Weighted clusters for the transverse-field Ising ferromagnet on the face-centred cubic lattice, h = 8

Spins 1/2 with Pauli matrices X, Y, Z sit on the infinite face-centred cubic lattice. Its 3D cell has one site (A), and A(1,0,0) is A shifted by (1,0,0) cells. Each cell's six bonds are equivalent, with J = −1: A–A(1,0,0), A–A(0,1,0), A–A(0,0,1), A–A(1,−1,0), A–A(1,0,1), A–A(0,1,1).
H = Σ J ZᵢZⱼ − h Σ Xᵢ counts each bond once, with h = 8. Bound the ground-state energy per site, e.

Bounds are rounded outwards (lower ones down, upper ones up), and a tiny safety margin can shift even round values. Gaps and percentages come from the printed numbers.

Let z be the mean of ⟨ZZ⟩ over the bonds and x that of ⟨X⟩ over the sites. Then e = −6z − 8x. A site's X term anticommutes with its half of its bonds, of norm 6. Their squares add, so e ≥ −√(8² + 6²) ≥ −10.0000.

Any state bounds e from above. These repeat a unit along the given cell vectors, perhaps with commuting or disjoint gates on top, so that interval arithmetic can evaluate them on the infinite lattice.
optimized unit | repeated by | e ≤
one unentangled spin | (1,0,0) (0,1,0) (0,0,1) | −8.6666
one spin with 6 commuting gates exp(−iθSᶻSᶻ), one a bond, in local axes | (1,0,0) (0,1,0) (0,0,1) | −8.6964
one 16-site cluster | (3,−1,0) (1,−2,1) (0,2,2) | −8.6807
one 16-site cluster joined by four 4-site gates | (3,−1,0) (1,−2,1) (0,2,2) | −8.6888

For Anderson's cluster bound, spread one cell's total couplings, −6 for z and −8 for x, over the matching terms in a cluster, to make an operator W. Averaged over its symmetry copies, ⟨W⟩ = e in the ground state, so e ≥ λ for its lowest eigenvalue λ. The weights can be tuned, and other terms added with weights that cancel over equivalent places, since neither changes that average. These are six of 49 clusters tried with tuned weights, each the best trade-off of bound and simplicity in its size range, except IV, picked as a weaker contrast:
I, a bond with three of its 18 neighbours: A, A(1,0,0), A(−1,0,0), A(0,1,1), A(0,−1,−1)
II, a triangle with one of its 22 neighbours and three further sites: A, A(1,0,0), A(0,0,−1), A(0,1,0), A(0,2,0), A(−1,2,0), A(0,2,1)
III, A with eight of its twelve neighbours: A, A(−1,0,0), A(0,1,1), A(0,−1,−1), A(0,−1,0), A(0,0,1), A(−1,1,0), A(−1,0,−1), A(1,0,0)
IV, a bond with six of its 18 neighbours and two further sites: A, A(1,0,0), A(−1,0,0), A(2,0,0), A(−2,0,0), A(3,0,0), A(0,1,0), A(0,0,−1), A(1,−1,0), A(1,0,1)
V, A with ten of its twelve neighbours: A, A(0,1,1), A(0,−1,−1), A(0,−1,0), A(0,0,1), A(−1,1,0), A(−1,0,−1), A(0,1,0), A(0,0,−1), A(1,−1,0), A(1,0,1)
VI, A with its twelve neighbours: A, A(1,0,0), A(−1,0,0), A(0,1,0), A(0,−1,0), A(0,0,1), A(0,0,−1), A(1,−1,0), A(−1,1,0), A(1,0,1), A(−1,0,−1), A(0,1,1), A(0,−1,−1)

The table has certified lower bounds on e, with the number of free weights in brackets. The gap is from a row's best bound to the best trial state's energy, relative to that energy's magnitude, 8.6964.
cluster | sites | bonds | equal weights | tuned weights | added pair terms | added three-site terms | gap | seconds
I | 5 | 4 | −9.5101 | −9.0846 (1) | none free | none free | 4.5% | 0.1
II | 7 | 12 | −9.0945 | −8.9213 (2) | −8.9202 (4) | −8.9202 (9) | 2.6% | 0.7
III | 9 | 18 | −9.0966 | −8.8342 (10) | −8.8322 (37) | −8.8319 (176) | 1.6% | 12
IV | 10 | 15 | −9.3463 | −8.8663 (7) | −8.8376 (24) | −8.8368 (72) | 1.6% | 11
V | 11 | 26 | −8.9452 | −8.7831 (6) | −8.7798 (26) | −8.7793 (144) | 0.95% | 13
VI | 13 | 36 | −8.8866 | −8.7515 (2) | −8.7473 (4) | not run | 0.59% | 9
On VI, tuned weights close 71% of the gap from −8.8866 and added pair terms 2.2%.

Number the sites of V from 1 to 11. Each row's terms share its weight evenly.
for | terms | equal weight | mean in a ground state of that W | tuned weight
z | 1–2, 1–3 | −6/13 | 0.569 | −1.2
z | 1–4, 1–5, 1–6, 1–7, 1–8, 1–9, 1–10, 1–11 | −24/13 | 0.522 | −4.7
z | 2–5, 2–6, 2–8, 2–11, 3–4, 3–7, 3–9, 3–10 | −24/13 | 0.451 | −0.1
z | 4–5, 6–7, 8–9, 10–11 | −12/13 | 0.417 | 0
z | 4–10, 5–11, 6–8, 7–9 | −12/13 | 0.427 | 0
x | 1 | −8/11 | 0.557 | −4.3
x | 2, 3 | −16/11 | 0.745 | −0.8
x | 4, 5, 6, 7, 8, 9, 10, 11 | −64/11 | 0.794 | −2.9
Equal weights let x be 0.557 on site 1 but 0.794 on the equivalent site 4. Tuning gives these two terms the weights −4.3 and −0.36, and both means become 0.740 in a mixture of the tuned W's lowest states. With these rounded weights, interval Cholesky factorization proves W ≥ −8.7832, so e ≥ −8.7832. The table's −8.7831 comes from a separate certificate, with the weights tuned to seven decimals.

That optimum still tells apart operators that the lattice makes equivalent. Added terms equalize the set below, the best of up to four tried, using four of the 20 further free weights.
added terms | mean beforehand | weight
Y₁Y₂, Y₁Y₃ | −0.062 | −0.3
Y₁Y₅, Y₁Y₈, Y₁Y₁₀, Y₁Y₁₁, Y₁Y₄, Y₁Y₆, Y₁Y₇, Y₁Y₉ | −0.062 | −0.6
Y₂Y₁₁, Y₃Y₄, Y₃Y₉, Y₃Y₁₀, Y₂Y₅, Y₂Y₆, Y₃Y₇, Y₂Y₈ | −0.055 | 0.4
Y₄Y₅, Y₆Y₇, Y₈Y₉, Y₁₀Y₁₁ | −0.055 | 0.2
Y₄Y₁₀, Y₅Y₁₁, Y₆Y₈, Y₇Y₉ | −0.055 | 0.3
The eight earlier weights are now −1.7, −5.9, 0.7, 0.4, 0.5, −5.5, −0.6, −1.9. With this rounding, W ≥ −8.7803, so e ≥ −8.7803, a gain of 0.0029. The table's −8.7798 comes from a separate certificate, with all 26 free weights tuned to seven decimals.

The best lower bound is the table's entry for VI with added pair terms, whose certificate isn't printed. So −8.7473 ≤ e ≤ −8.6964, which is 0.0298 to 0.0807 below the unentangled state's −8.6666. Quantum Monte Carlo on 1000 sites at temperature 1/10 gives an uncertified −8.7031 ± 0.0032.
uncertified mean | optimum of cluster VI | best trial state | difference × coefficient in e
z | 0.4880 | 0.5395 | −0.3090
x | 0.7274 | 0.6825 | 0.3592
The last column adds up to 0.0502, which differs from cluster VI's gap of 0.0509 owing to rounding.

Retuning cluster V, without added terms, at other values of h gives these bounds, beside its uncertified means:
h | e ≥ | z | x
2 | −6.1669 | 0.97 | 0.17
4 | −6.6706 | 0.89 | 0.34
6 | −7.5250 | 0.73 | 0.52
10 | −10.4386 | 0.25 | 0.89
12 | −12.2933 | 0.15 | 0.95
16 | −16.1757 | 0.08 | 0.98
Used as a trial state at another h, the original ground state has energy e + (−x)(h − 8), which can't be below that row's bound. Since e ≤ −8.6964, h = 10 gives x ≤ (−10.4386 + 8.6964)/(−2) ≤ 0.872 and h = 6 gives x ≥ (−7.5250 + 8.6964)/2 ≥ 0.585.